Choosing N-representability conditions beyond P, Q and G: 6 electrons in 6 orbitals of [H₂Al···H···H]⁺ with H1 1.67 Å from Al and 1.17 Å from H5

The reacting complex [H₂Al···H···H]⁺, with H1 1.67 Å from Al and 1.17 Å from H5, in a straight line. Bond lengths in Å: Al–H3, Al–H4 1.55. We keep 6 electrons in 6 localized RHF/6-31G* orbitals, and freeze the other 10. Filled in the mean field: 1 = σ(Al–H1–H5), 2 = σ(Al–H3), 3 = σ(Al–H4). Empty: 4 = σ*(H1–H5), 5 = σ*(Al–H3), 6 = σ*(Al–H4).

H = Σ h_pq E_pq + ½ Σ (pq|rs)(E_pq E_rs − δ_qr E_ps), where E_pq = a_p†a_q + b_p†b_q, and a and b annihilate up and down electrons. Our bounds are for this finite model, defined by these rounded integrals, with h_pq = h_qp, (pq|rs) = (qp|rs) = (rs|pq) and all others zero. Repulsion integrals under 10 were replaced by their mean field. All energies are in millihartree.
h11 = −2205, h22 = −2127, h33 = −2127, h44 = −1635, h55 = −1586, h66 = −1586, h12 = −36, h13 = −36, h14 = −193, h15 = −20, h16 = −20, h23 = −56, h24 = 4, h25 = −16, h26 = −39, h34 = 4, h35 = −39, h36 = −16, h45 = −18, h46 = −18, h56 = −61
(11|11) = 543, (11|22) = 203, (11|33) = 203, (11|44) = 520, (11|55) = 224, (11|66) = 224, (22|22) = 543, (22|33) = 237, (22|44) = 173, (22|55) = 473, (22|66) = 247, (33|33) = 543, (33|44) = 173, (33|55) = 247, (33|66) = 473, (44|44) = 617, (44|55) = 190, (44|66) = 190, (55|55) = 452, (55|66) = 253, (66|66) = 452
(14|14) = 152, (25|25) = 117, (26|26) = 12, (35|35) = 12, (36|36) = 117, (56|56) = 12
(11|14) = 65, (11|15) = −25, (11|16) = −25, (11|24) = 18, (11|25) = 30, (11|34) = 18, (11|36) = 30, (11|45) = −21, (11|46) = −21, (11|56) = −16, (22|14) = 32, (22|15) = 23, (22|24) = −29, (22|25) = −97, (22|26) = −18, (22|35) = 34, (22|36) = 26, (22|45) = 14, (22|56) = 21, (33|14) = 32, (33|16) = 23, (33|25) = 26, (33|26) = 34, (33|34) = −29, (33|35) = −18, (33|36) = −97, (33|46) = 14, (33|56) = 21, (44|14) = −46, (44|15) = −24, (44|16) = −24, (44|24) = 28, (44|25) = 21, (44|34) = 28, (44|36) = 21, (44|45) = −19, (44|46) = −19, (44|56) = −12, (55|14) = 39, (55|15) = 19, (55|24) = −23, (55|25) = −94, (55|26) = −14, (55|35) = 26, (55|36) = 25, (55|45) = 12, (55|56) = 15, (66|14) = 39, (66|16) = 19, (66|25) = 25, (66|26) = 26, (66|34) = −23, (66|35) = −14, (66|36) = −94, (66|46) = 12, (66|56) = 15
(12|14) = 11, (13|14) = 11, (23|25) = 11, (23|36) = 11, (24|25) = 11, (25|26) = 11, (25|45) = −11, (25|56) = −10, (34|36) = 11, (35|36) = 11, (36|46) = −11, (36|56) = −10

How cheaply can we bound the energy E of the lowest singlet to within 0.04? The variational 2-RDM (two-electron reduced density matrix) lower bound, or bootstrap, is a semidefinite program. Its unknowns are the one- and two-body moments (expectation values), and it minimizes ⟨H⟩ under conditions that the true state meets. The moments that it finds, the minimizer, need not be those of any state. They can be taken real, and averaged over spin rotations. We start with the sum rules ⟨N⟩ = 6, ⟨E_pq N⟩ = 6⟨E_pq⟩ and ⟨S²⟩ = 0, and with ⟨O†O⟩ ≥ 0 for every O that removes two electrons (the P condition), adds two (Q) or moves one (G). At each step we try further conditions, going on to larger ones, up to a limit, if none gains much. We shortlist them by their results, and from that list keep the cheapest that meets the target, or else the cheapest that gains at least three quarters as much as the best.

For orbital 1, say, α1 = a1†a1, β1 = b1†b1, α1′ = 1 − α1, n1 = E11, m1 = 2 − n1, S1 is its spin, and s1 and d1 project on single and double occupation. A configuration lists the number of electrons in each orbital. The upper bound comes from a trial state, here the lowest singlet eigenvector, at −8768.407. Its main configurations, with their weights rounded down, are 222000 94.8%, 022200 2.4%, 202020 1.1%, 220002 1.1%, 122100 0.17%, 202110 0.04%. Numbers are computed in floating point unless they are called proved. Proved bounds are rounded outwards. Unproved energies and gains can be off by 1 in their last digit, as we round them so that they add up. Working uses the printed numbers, an expectation value given without working uses the unrounded moments, and a 0 may be a small number rounded.

Step 1. P, Q and G give −8769.353, which leaves a gap of 0.946. We show a few of the moments, rounded, in units of 10⁻⁴. We mostly pick ones that differ a lot from the trial state's, or that a test below depends on.
moment | meaning | trial state | minimizer
d6 | σ*(Al–H4) doubly occupied | 120 | 126
m1m2 | holes in σ(Al–H1–H5) times holes in σ(Al–H3) | 14 | 216
m1m3 | holes in σ(Al–H1–H5) times holes in σ(Al–H4) | 14 | 216
m1n5 | holes in σ(Al–H1–H5) times electrons in σ*(Al–H3) | 14 | 216
m2n6 | holes in σ(Al–H3) times electrons in σ*(Al–H4) | 18 | 90
E52² | a pair from σ(Al–H3) to σ*(Al–H3) | −2158 | −2198
E65n4 | an electron from σ*(Al–H3) to σ*(Al–H4), times electrons in σ*(H1–H5) | 5 | −116
Against the trial state, the minimizer changes the terms of H that move no electrons by +2.10. Among the others, it saves most on moving a pair from σ(Al–H3) to σ*(Al–H3) (−0.47), then a pair from σ(Al–H4) to σ*(Al–H4) (−0.47), then a pair from σ(Al–H1–H5) to σ*(H1–H5) (−0.32).
With K = n4 + n5 + n6 electrons excited, ⟨K(K − 1)⟩/⟨K⟩ would be 1 for double excitations alone. It is 1.05 in the trial state and 1.89 in the minimizer, whose excitations come in larger bunches.

To find the numbered tests, we scan thousands of simple inequalities at the minimizer, and pick a few that it breaks, favouring short ones with a large estimated gain. For contrast, we sometimes add one that it meets.

Erdahl's T2 condition is ⟨O†O + OO†⟩ ≥ 0 for any sum O of products of a creator followed by two annihilators. The three-body terms cancel.
(1) This tests the amplitude for moving an electron from σ*(Al–H3) to σ*(Al–H4) with the T2 operators u = b6†a4a6 and v = b6†a4a5, writing (u,v) for ⟨u†v + vu†⟩.
(u,u) = ⟨α4α6β6′ + α4′α6′β6⟩ = ⟨β6 + α4α6 − α4β6 − α6β6⟩ = 132 + 48 − 53 − 126 = 1
(v,v) = ⟨α4α5β6′ + α4′α5′β6⟩ = ⟨β6 + α4α5 − α4β6 − α5β6⟩ = 132 + 48 − 53 − 27 = 100
(u,v) = ⟨a6†a5α4 − a6†a5β6⟩ = −26 − 18 = −44
For O = 4u + v, (O,O) = 16(1) + 100 + 8(−44) = −236, which is impossible. The trial state gives 62. Mixing in 236/298 ≈ 79% of the trial state would repair it, so alone it can close at most that much of the gap.

(2) Let T = S4 + S5 + S6, the spin of σ*(H1–H5), σ*(Al–H3) and σ*(Al–H4), and X = s4 − s5 − s6. If just 4 is singly occupied, X = 1 and a spin is left over, so T² ≥ ¾. Otherwise X ≤ 0. So T² ≥ ¾X.
⟨T² − ¾X⟩ = ⟨(3/2) s5 + (3/2) s6 + 2 S4·S5 + 2 S4·S6 + 2 S5·S6⟩ = (3/2)(12) + (3/2)(12) + 2(−7) + 2(−7) + 2(−2) = 4, so it holds. The trial state gives 13.2.

(3) X = α2′ + α3′ − α6 takes integer values, so X(X − 1) ≥ 0.
⟨½X(X − 1)⟩ = ⟨α6 + α2′α3′ − α2′α6 − α3′α6⟩ = 132 + 15 − 22 − 130 = −5, which is impossible. The trial state gives 0.2.

T1 is like T2, but for products of three annihilators.
(4) This tests the amplitude for moving an electron from σ*(Al–H3) to σ*(Al–H4) with the T1 operators u = a1a4a5, v = a1a4a6 and w = a1a5a6.
(u,u) = ⟨α1α4α5 + α1′α4′α5′⟩ = ⟨α1′ − α1′α4 − α1′α5 + α4α5⟩ = 263 − 263 − 54 + 48 = −6, which is already impossible
(v,v) = ⟨α1α4α6 + α1′α4′α6′⟩ = ⟨α1′ − α1′α4 − α1′α6 + α4α6⟩ = 263 − 263 − 54 + 48 = −6, which is already impossible
(w,w) = ⟨α1α5α6 + α1′α5′α6′⟩ = ⟨α1′ − α1′α5 − α1′α6 + α5α6⟩ = 263 − 54 − 54 + 26 = 181
(u,v) = ⟨−a6†a5α1′ + a6†a5α4⟩ = −(−33) + (−26) = 7
(u,w) = ⟨a6†a4α1′ − a6†a4α5⟩ = 4 − (−22) = 26
(v,w) = ⟨−a5†a4α1′ + a5†a4α6⟩ = −4 + (−22) = −26
For O = 5u − 5v − w, (O,O) = 25(−6) + 25(−6) + 181 − 50(7) − 10(26) + 10(−26) = −989, which is impossible. The trial state gives 183.

T2′ extends T2 by letting each of its two squares add its own single annihilators, on any of the same orbitals, to O. Braces limit O to some orbitals. Three sets in braces give the orbitals for each of O's three factors. Doublet or quartet limits O to that spin. We can ask that a few orbitals have a positive reduced density matrix, with only the electron numbers and spins that the other orbitals can complete. Its higher moments are new unknowns, shared with any other condition on those orbitals. The stability condition is ⟨[O†, [H, O]]⟩ ≥ 0 for every combination O of the E_pq, which keeps N and S and so can't lower the energy.
A condition's cost is its number of Lagrange multipliers: one for an equation or inequality, and r(r + 1)/2 for each spin block with r rows, which makes 2034 for P, Q and G. Its least eigenvalue is that of its matrix at the current minimizer, in the moments' units, with a row for each distinct product of operators. Its gain is the rise in the bound when we add it and solve again. A density matrix has a row for each allowed state. Higher moments are chosen to make the least eigenvalue as large as possible, even where kept conditions share them.
To search for good orbitals for a type of condition, we estimate the gains of many choices, solve with up to three of the most promising, and list the best. Other candidates may just take the orbitals of a numbered test. In all we solve with 19 conditions, and list 12.
condition | cost | least eigenvalue | gain
(2) alone | 1 | – | 0.000
(1) alone | 1 | – | 0.068
(3) alone | 1 | – | 0.025
(4) with any coefficients | 6 | −19 | 0.187
T2 on {6}†{4}{5,6} | 13 | −15 | 0.082
T2′ on {4,6} | 81 | −3.9 | 0.014
T1 on {1,4,5,6} | 220 | −71 | 0.237
quartet T2 on {2,4,5,6} | 300 | −43 | 0.366
doublet T2 on {4,5,6}†{2,3}{5,6} | 300 | −29 | 0.319
density matrices of {1,5,6}, {3,5,6} and {4,5,6} | 315 | −4.4 | 0.376
doublet T1 on {2,3}{3,5,6}{3,4,5,6} | 351 | −36 | 0.486
stability condition | 666 | – | 0.000
Nothing comes from the stability condition, since P, Q and G are the same in any orbitals, so that no rotation of the minimizer can lower its energy. We keep quartet T2 on {2,4,5,6}, and the gap falls to 0.580.

Step 2.
moment | meaning | trial state | minimizer
m1n6 | holes in σ(Al–H1–H5) times electrons in σ*(Al–H4) | 14 | 182
m2n6 | holes in σ(Al–H3) times electrons in σ*(Al–H4) | 18 | 66
n4n6 | electrons in σ*(H1–H5) times electrons in σ*(Al–H4) | 19 | 194
E32 | an electron from σ(Al–H3) to σ(Al–H4) | 32 | 45
E63² | a pair from σ(Al–H4) to σ*(Al–H4) | −2158 | −2187
⟨K(K − 1)⟩/⟨K⟩ is 1.67, against 1.05 in the trial state.

(5) This tests the amplitude for moving an electron from σ(Al–H4) to σ*(Al–H3) with the T1 operators u = b2a3a6, v = b2a5a6 and w = b3a5a6.
(u,u) = ⟨β2α3α6 + β2′α3′α6′⟩ = ⟨α6 + β2′α3′ − β2′α6 − α3′α6⟩ = 131 + 11 − 16 − 128 = −2, which is already impossible
(v,v) = ⟨β2α5α6 + β2′α5′α6′⟩ = ⟨β2′ − β2′α5 − β2′α6 + α5α6⟩ = 135 − 127 − 16 + 11 = 3
(w,w) = ⟨β3α5α6 + β3′α5′α6′⟩ = ⟨β3′ − β3′α5 − β3′α6 + α5α6⟩ = 135 − 11 − 128 + 11 = 7
(u,v) = ⟨−a5†a3β2′ + a5†a3α6⟩ = −3 + (−1) = −4
(u,w) = ⟨a5†b3†b2a3⟩ = −1
(v,w) = ⟨−b3†b2 + b3†b2α5 + b3†b2α6⟩ = −22 + 8 + 8 = −6
For O = 2u + 2v + w, (O,O) = 4(−2) + 4(3) + 7 + 8(−4) + 4(−1) + 4(−6) = −49, which is impossible. The trial state gives 17. So alone it can close at most 49/66 ≈ 74% of the gap.

(6) This tests the amplitude for moving an electron from σ(Al–H3) to σ(Al–H4) with the T2 operators u = b2†a2a3, v = b3†a2a3 and w = b1†a2a3.
(u,u) = ⟨α2β2′α3 + α2′β2α3′⟩ = ⟨β2′ − α2′β2′ + α2′α3′ − β2′α3′⟩ = 135 − 132 + 10 − 11 = 2
(v,v) = ⟨α2α3β3′ + α2′α3′β3⟩ = ⟨β3′ + α2′α3′ − α2′β3′ − α3′β3′⟩ = 135 + 10 − 11 − 132 = 2
(w,w) = ⟨β1′α2α3 + β1α2′α3′⟩ = ⟨β1′ − β1′α2′ − β1′α3′ + α2′α3′⟩ = 262 − 40 − 43 + 10 = 189
(u,v) = ⟨−b3†b2 + b3†b2α2′ + b3†b2α3′⟩ = −22 + 9 + 8 = −5
(u,w) = ⟨−b2†b1 + b2†b1α2′ + b2†b1α3′⟩ = −13 + 3 + (−14) = −24
(v,w) = ⟨−b3†b1 + b3†b1α2′ + b3†b1α3′⟩ = −12 + (−7) + 3 = −16
For O = 7u + 6v + w, (O,O) = 49(2) + 36(2) + 189 + 84(−5) + 14(−24) + 12(−16) = −589, which is impossible. The trial state gives 105.

We solve with 16 conditions, and list 8.
condition | cost | least eigenvalue | gain
(5) alone | 1 | – | 0.034
(6) with any coefficients | 6 | −7.6 | 0.037
T1 on {1}{3,4}{2,4,5} | 81 | −9.0 | 0.088
T2′ on {2,3} | 81 | −3.6 | 0.010
quartet T2 on {2,3,5,6} | 300 | −7.9 | 0.129
doublet T2 on {3,4,5,6}†{3}{2,5,6} | 300 | −11 | 0.029
density matrices of {2,3,5}, {2,3,6} and {3,5,6} | 315 | −0.64 | 0.146
doublet T1 on {2,3}{3,5,6}{3,4,5,6} | 351 | −14 | 0.175
We keep the density matrices of {2,3,5}, {2,3,6} and {3,5,6}, and the gap falls to 0.434.

Step 3.
moment | meaning | trial state | minimizer
m1n6 | holes in σ(Al–H1–H5) times electrons in σ*(Al–H4) | 14 | 175
m3n4 | holes in σ(Al–H4) times electrons in σ*(H1–H5) | 25 | 179
n4n6 | electrons in σ*(H1–H5) times electrons in σ*(Al–H4) | 19 | 180
E63² | a pair from σ(Al–H4) to σ*(Al–H4) | −2158 | −2178
E43n4 | an electron from σ(Al–H4) to σ*(H1–H5), times electrons in σ*(H1–H5) | −3 | −16
⟨K(K − 1)⟩/⟨K⟩ is 1.59, against 1.05 in the trial state.

(7) This tests the amplitude for moving an electron from σ(Al–H4) to σ*(H1–H5) with the T2 operators u = b4†a3a6, v = b4†a4a6, w = b1†a1a6 and x = b4†a3a5.
(u,u) = ⟨α3β4′α6 + α3′β4α6′⟩ = ⟨α6 + α3′β4 − α3′α6 − β4α6⟩ = 2
(v,v) = ⟨α4β4′α6 + α4′β4α6′⟩ = ⟨β4 − α4β4 + α4α6 − β4α6⟩ = 12
(w,w) = ⟨α1β1′α6 + α1′β1α6′⟩ = ⟨α1′ − α1′β1′ − α1′α6 + β1′α6⟩ = 11
(x,x) = ⟨α3β4′α5 + α3′β4α5′⟩ = ⟨α5 + α3′β4 − α3′α5 − β4α5⟩ = 130
(u,v) = ⟨−a4†a3β4 + a4†a3α6⟩ = 9
(u,w) = ⟨−a1†b4†b1a3⟩ = −1
(u,x) = ⟨a6†a5 − a6†a5α3′ − a6†a5β4⟩ = 17
(v,w) = ⟨−a1†b4†b1a4⟩ = −9
(v,x) = ⟨a4†a6†a5a3⟩ = 0
(w,x) = 0
For O = 8u − 6v − 4w − x, (O,O) = 64(2) + 36(12) + 16(11) + 130 − 96(9) − 64(−1) − 16(17) + 48(−9) + 12(0) + 8(0) = −638, which is impossible. The trial state gives 187.

(8) This tests the amplitude for moving an electron from σ(Al–H4) to σ*(H1–H5) with the T1 operators u = a1a4b4, v = a1b2a4, w = a1a3b4 and x = a1b3a4.
(u,u) = ⟨α1α4β4 + α1′α4′β4′⟩ = ⟨α1′ − α1′α4 − α1′β4 + α4β4⟩ = 263 − 262 − 253 + 254 = 2
(v,v) = ⟨α1β2α4 + α1′β2′α4′⟩ = ⟨α4 + α1′β2′ − α1′α4 − β2′α4⟩ = 269 + 38 − 262 − 41 = 4
(w,w) = ⟨α1α3β4 + α1′α3′β4′⟩ = ⟨β4 + α1′α3′ − α1′β4 − α3′β4⟩ = 269 + 41 − 253 − 45 = 12
(x,x) = ⟨α1β3α4 + α1′β3′α4′⟩ = ⟨α4 + α1′β3′ − α1′α4 − β3′α4⟩ = 269 + 42 − 262 − 45 = 4
(u,v) = ⟨b4†b2α1′ − b4†b2α4⟩ = −1 − (−4) = 3
(u,w) = ⟨−a4†a3α1′ + a4†a3β4⟩ = −(−1) + (−8) = −7
(u,x) = ⟨b4†b3α1′ − b4†b3α4⟩ = −2 − (−8) = 6
(v,w) = ⟨−a3†b4†b2a4⟩ = 1
(v,x) = ⟨−b3†b2α1′ + b3†b2α4⟩ = −(−7) + (−6) = 1
(w,x) = ⟨−a3†b4†b3a4⟩ = 0
For O = 2u − v + w − x, (O,O) = 4(2) + 4 + 12 + 4 − 4(3) + 4(−7) − 4(6) − 2(1) + 2(1) − 2(0) = −36, which is impossible. The trial state gives 16.6. So alone it can close at most 36/52.6 ≈ 68% of the gap.

We solve with 24 conditions, and list 11.
condition | cost | least eigenvalue | gain
(8) alone | 1 | – | 0.015
(7) with any coefficients | 10 | −5.2 | 0.020
quartet T2 on {1,4,6} | 45 | −5.1 | 0.015
T2′ on {3,4} | 81 | −0.16 | 0.000
T1 on {1,3,4,6} | 220 | −6.8 | 0.058
doublet T2 on {1,4,6}†{1,4}{1,4,6} | 300 | −21 | 0.025
density matrices of {1,3,4}, {1,4,6} and {3,4,6} | 315 | −2.8 | 0.085
doublet T1 on {2,3}{3,5,6}{3,4,5,6} | 351 | −7.8 | 0.042
T1 on {1,2,3,4,6} | 875 | −8.9 | 0.117
T2′ on {1,3,4,6}†{4,6}{1,4,6} | 898 | −34 | 0.070
T1 on {1,3,5}{1,4,6}{2,4,6} | 900 | −8.6 | 0.121
We keep T1 on {1,2,3,4,6}, and the gap falls to 0.317.

Step 4. The unit is now 10⁻⁵.
moment | meaning | trial state | minimizer
m1m2 | holes in σ(Al–H1–H5) times holes in σ(Al–H3) | 143 | 1216
m1n5 | holes in σ(Al–H1–H5) times electrons in σ*(Al–H3) | 143 | 1234
E41² | a pair from σ(Al–H1–H5) to σ*(H1–H5) | −31116 | −31226
E52² | a pair from σ(Al–H3) to σ*(Al–H3) | −21578 | −21703
E51m2 | an electron from σ(Al–H1–H5) to σ*(Al–H3), times holes in σ(Al–H3) | 42 | 185
Against the trial state, the minimizer changes the terms of H that move no electrons by +0.90. Among the others, it saves most on moving a pair from σ(Al–H1–H5) to σ*(H1–H5) (−0.17), then a pair from σ(Al–H3) to σ*(Al–H3) (−0.15), then a pair from σ(Al–H4) to σ*(Al–H4) (−0.11).
⟨K(K − 1)⟩/⟨K⟩ is 1.39, against 1.05 in the trial state.

(9) This tests the amplitude for moving an electron from σ(Al–H1–H5) to σ*(Al–H3) with the T1 operators u = a2a5b5, v = a1a2b5, w = b1a2a5 and x = a2a6b6.
(u,u) = ⟨α2α5β5 + α2′α5′β5′⟩ = ⟨α2′ − α2′α5 − α2′β5 + α5β5⟩ = 33
(v,v) = ⟨α1α2β5 + α1′α2′β5′⟩ = ⟨β5 + α1′α2′ − α1′β5 − α2′β5⟩ = 33
(w,w) = ⟨β1α2α5 + β1′α2′α5′⟩ = ⟨α5 + β1′α2′ − β1′α5 − α2′α5⟩ = 36
(x,x) = ⟨α2α6β6 + α2′α6′β6′⟩ = ⟨α2′ − α2′α6 − α2′β6 + α6β6⟩ = 2423
(u,v) = ⟨a5†a1α2′ − a5†a1β5⟩ = 38
(u,w) = ⟨−b5†b1α2′ + b5†b1α5⟩ = −38
(u,x) = ⟨a6†b6†b5a5⟩ = 206
(v,w) = ⟨−a1†b5†b1a5⟩ = −3
(v,x) = ⟨−a6†b6†b5a1⟩ = 3
(w,x) = ⟨a6†b6†b1a5⟩ = −3
For O = 11u − 7v + 6w − x, (O,O) = 121(33) + 49(33) + 36(36) + 2423 − 154(38) + 132(−38) − 22(206) − 84(−3) + 14(3) − 12(−3) = −5741, which is impossible. The trial state gives 4365. So alone it can close at most 5741/10106 ≈ 57% of the gap.

The Brillouin conditions are ⟨[H, E_pq]⟩ = 0, which holds in any eigenstate.
We solve with 22 conditions, and list 11.
condition | cost | least eigenvalue | gain
(9) alone | 1 | – | 0.005
Brillouin conditions | 15 | – | 0.003
T1 on {2,3,5,6} | 220 | −15 | 0.018
doublet T2 on {1,4,5}†{1,4}{4,5} | 231 | −42 | 0.002
quartet T2 on {1,4,5,6} | 300 | −40 | 0.018
density matrices of {1,2,4}, {1,3,4}, {1,4,5} and {1,4,6} | 420 | −11 | 0.038
T2′ on {1,4,5} | 606 | −138 | 0.014
density matrix of {1,2,5,6} | 860 | −3.6 | 0.061
T1 on {1,2,3,5,6} | 875 | −51 | 0.080
T2′ on {1,4,5,6}†{1,4}{4,5,6} | 1588 | −238 | 0.041
all of T1 | 2695 | −59 | 0.204
We keep all of T1, and the gap falls to 0.113.

Step 5.
moment | meaning | trial state | minimizer
m1m2 | holes in σ(Al–H1–H5) times holes in σ(Al–H3) | 143 | 560
m1n5 | holes in σ(Al–H1–H5) times electrons in σ*(Al–H3) | 143 | 559
m1n6 | holes in σ(Al–H1–H5) times electrons in σ*(Al–H4) | 143 | 559
E41² | a pair from σ(Al–H1–H5) to σ*(H1–H5) | −31116 | −31166
E52² | a pair from σ(Al–H3) to σ*(Al–H3) | −21578 | −21625
⟨K(K − 1)⟩/⟨K⟩ is 1.21, against 1.05 in the trial state.

We solve with 11 conditions, and list 5.
condition | cost | least eigenvalue | gain
T1 on {1,2,3,5,6} | 875 | 0.48 | 0.000
T1 on {1,2,3,4,5} | 875 | 0.65 | 0.000
quartet T2 on {1,3,4,5,6} | 1275 | −1.8 | 0.002
T2′ on {1,4,5,6} | 2928 | −53 | 0.016
T2′ on {1,2,3,4,5,6}†{1,4,5}{4,5,6} | 5322 | −78 | 0.044
The last addition has cut the gain of T1 on {1,2,3,5,6} from 0.080 to 0.000. We keep T2′ on {1,2,3,4,5,6}†{1,4,5}{4,5,6}, and the gap falls to 0.069.

Step 6.
moment | meaning | trial state | minimizer
m1m3 | holes in σ(Al–H1–H5) times holes in σ(Al–H4) | 143 | 181
m1n6 | holes in σ(Al–H1–H5) times electrons in σ*(Al–H4) | 143 | 182
n4n6 | electrons in σ*(H1–H5) times electrons in σ*(Al–H4) | 188 | 228
E41 | an electron from σ(Al–H1–H5) to σ*(H1–H5) | −4939 | −4940
E41² | a pair from σ(Al–H1–H5) to σ*(H1–H5) | −31116 | −31137

condition | cost | least eigenvalue | gain
density matrices of {1,2,3,4} and {1,2,3,5} | 1720 | −0.08 | 0.005
quartet T2 on {1,2,4,5,6}†{1,3,4,5,6}{2,3,4,5,6} | 2850 | −1.0 | 0.002
T2′ on {1,4,5,6} | 2928 | 0.74 | 0.000
T2′ on {2,3,4,5,6} | 10455 | −5.6 | 0.005
T2′ on {1,3,4,5,6}†{3,4,5}{1,2,3,4,5,6} | 12708 | −4.3 | 0.011
doublet T2 on {2,3,4,5,6}†{3,4,5,6}{1,2,3,4,5,6} | 12880 | −4.7 | 0.007
We keep T2′ on {1,3,4,5,6}†{3,4,5}{1,2,3,4,5,6}, and the gap falls to 0.058.

Step 7.
moment | meaning | trial state | minimizer
m1m2 | holes in σ(Al–H1–H5) times holes in σ(Al–H3) | 143 | 170
m1n5 | holes in σ(Al–H1–H5) times electrons in σ*(Al–H3) | 143 | 167
m2n4 | holes in σ(Al–H3) times electrons in σ*(H1–H5) | 250 | 278
E41 | an electron from σ(Al–H1–H5) to σ*(H1–H5) | −4939 | −4941
E41² | a pair from σ(Al–H1–H5) to σ*(H1–H5) | −31116 | −31137
Against the trial state, the minimizer changes the terms of H that move no electrons by +0.190. Among the others, it saves most on moving a pair from σ(Al–H1–H5) to σ*(H1–H5) (−0.032), then an electron from σ(Al–H1–H5) to σ*(H1–H5) (−0.031), then a pair from σ(Al–H3) to σ*(Al–H3) (−0.026).

condition | cost | least eigenvalue | gain
Brillouin conditions | 15 | – | 0.000
stability condition | 666 | – | 0.000
density matrices of {1,2,3,4} and {1,2,3,5} | 1720 | −0.05 | 0.003
doublet T2 on {2,4,5,6}†{1,2,3,4,5,6}{1,2,3,4,5,6} | 10440 | −2.3 | 0.004
doublet T2 on {2,3,4,5,6}†{3,4,5,6}{1,2,3,4,5,6} | 12880 | −1.8 | 0.002
We keep the density matrices of {1,2,3,4} and {1,2,3,5}, and the gap falls to 0.055.

Step 8.
moment | meaning | trial state | minimizer
m1m2 | holes in σ(Al–H1–H5) times holes in σ(Al–H3) | 143 | 180
m1n5 | holes in σ(Al–H1–H5) times electrons in σ*(Al–H3) | 143 | 177
m2n4 | holes in σ(Al–H3) times electrons in σ*(H1–H5) | 250 | 287
E41 | an electron from σ(Al–H1–H5) to σ*(H1–H5) | −4939 | −4941
E41² | a pair from σ(Al–H1–H5) to σ*(H1–H5) | −31116 | −31137

condition | cost | least eigenvalue | gain
stability condition | 666 | – | 0.000
doublet T2 | 23436 | −9.0 | 0.051
all of T2′ | 30201 | −16 | 0.051
We keep doublet T2, and the gap falls to 0.004.

These eight additions cost 47371, and meet the target. Leaving out each addition in turn would lose 0.000, 0.000, 0.000, 0.000, 0.000, 0.000, 0.000 and 0.051. So T2′ on {1,3,4,5,6}†{3,4,5}{1,2,3,4,5,6}, the costliest that the target can spare, could now be dropped, which would save 12708 and leave a gap of 0.004. For comparison, P, Q and G would leave 0.113 with all of T1 at a cost of 2695, or 0.004 with all of T2′ at a cost of 30201.

For the conditions that we kept, the Lagrange multipliers write H as a constant plus terms with nonnegative expectation values (a sum-of-squares certificate, too long to print). Rounding them and the trial state, checking in exact arithmetic and rounding the result outwards proves −8768.411 ≤ E ≤ −8768.407.
Evaluating the certificate in the trial state shows where the remaining gap is, rounded so as to add up: 0.001 in all of T1 and 0.003 in doublet T2. The other conditions have under 0.001 each.